Exact dimer ground states of a spin-½ chain with two dimers per cell

Each cell n ∈ ℤ has spins aₙ, bₙ, cₙ and dₙ of length ½ (ħ = 1), in that order. With Tₙ = aₙ + bₙ and Uₙ = cₙ + dₙ,

H = D + λV, D = Σₙ [0.5 Tₙ² + 0.5 Uₙ²], V = Σₙ [cₙ·Tₙ₊₁ + dₙ·Tₙ₊₁ + 2 bₙ·Uₙ + 2 aₙ₊₁·Uₙ].

Singlets on these dimers have energy 0. Bracket the range −λ₋ ≤ λ ≤ λ₊ in which no state is lower.

Bounds are rounded outwards (lower ones down, upper ones up). Percentages come from the printed bounds.

If C is a spin, or a sum of spins, outside a dimer of total spin T, and has length at most ℓ, then −r T²/2 ≤ C·T ≤ ℓ T²/2, with r = 1 for ℓ = ½ and ℓ + 1 otherwise, the triplet being the worst case. H ≥ 0 as long as each dimer's term in D pays for its terms in λV.

For λ > 0, the terms of V, grouped by dimer, obey (cₙ₋₁ + dₙ₋₁)·Tₙ ≥ −2 Tₙ²/2 and 2 (bₙ + aₙ₊₁)·Uₙ ≥ −4 Uₙ²/2, so λ₊ ≥ 1/4. H is also the sum of the translates of

(1/12) T₁² + (5/12) T₂² + 0.5 U₁² + λ[c₁·T₂ + d₁·T₂ + 2 b₁·U₁ + 2 a₂·U₁],

which on a₁…b₂ first turns negative at |λ| = 0.3411 for total spin 0, 0.3408 for 1 and 0.7452 for 2 (and no sooner for any other), so λ₊ ≥ 0.34.

Any state with ⟨λV⟩ < 0 wins once |λ| > ⟨D⟩/|⟨V⟩|. Trial states that gained little or nothing are left out. As a product state that repeats every cell, couple b₁ with c₁ to a singlet, so that ⟨b₁·c₁⟩ = −3/4; likewise d₁ with a₂. Per cell this has ⟨D⟩ = 3/2 and ⟨V⟩ = −15/4, so λ₊ ≤ 2/5. The best state of a finite run, with singlets elsewhere, gives λ₊ ≤ 0.3911 on a₁…b₃ (total spin 1). Matrix-product states of bond dimension χ give λ₊ ≤ 1.6935/4.9122 ≤ 0.3448 (χ = 4) and 1.6269/4.7530 ≤ 0.3423 (χ = 8). The shares printed above for a₁…b₂ are rounded, so its optimized bound below is higher. Sharing each term among its copies in a cluster, equally or optimally, gives these lower bounds on λ₊:

best cluster tried of each length | equal shares | optimized | short of 0.3423 by | time
b₁…b₂ | 0.3333 | 0.3333 | 2.6% | 0.02 s
a₁…b₂ | 0.315 | 0.3410 | 0.38% | 0.03 s
b₁…d₂ | 0.278 | 0.3410 | 0.38% | 0.04 s
c₁…b₃ | 0.316 | 0.3420 | 0.088% | 0.07 s
b₁…b₃ | 0.3333 | 0.3421 | 0.058% | 0.08 s
a₁…b₃ | 0.3325 | 0.3421 | 0.058% | 0.2 s
d₁…b₄ | 0.3344 | 0.3421 | 0.058% | 1 s
c₁…b₄ | 0.326 | 0.3422 | 0.029% | 6 s

So 0.3422 ≤ λ₊ ≤ 0.3423. The lower bound comes from the row c₁…b₄, and the upper from the state with χ = 8, by separate certificates that are not printed.

For λ < 0, the terms of −V, grouped by dimer, obey −(cₙ₋₁ + dₙ₋₁)·Tₙ ≥ −Tₙ²/2 and −2 (bₙ + aₙ₊₁)·Uₙ ≥ −2 Uₙ²/2, so λ₋ ≥ 1/2. H is also the sum of the translates of

0.5 T₂² + 0.5 U₁² + λ[c₁·T₂ + d₁·T₂ + 2 b₁·U₁ + 2 a₂·U₁],

which on b₁…b₂ first turns negative at |λ| = 2/3 for total spin 3/2 and 2/3 for 5/2 (and no sooner for any other), so λ₋ ≥ 2/3.

As a product state that repeats every cell, point a₁, b₁, c₁, d₁ up. Per cell this has ⟨D⟩ = 2 and ⟨V⟩ = 3, so λ₋ ≤ 2/3. So λ₋ = 2/3 exactly.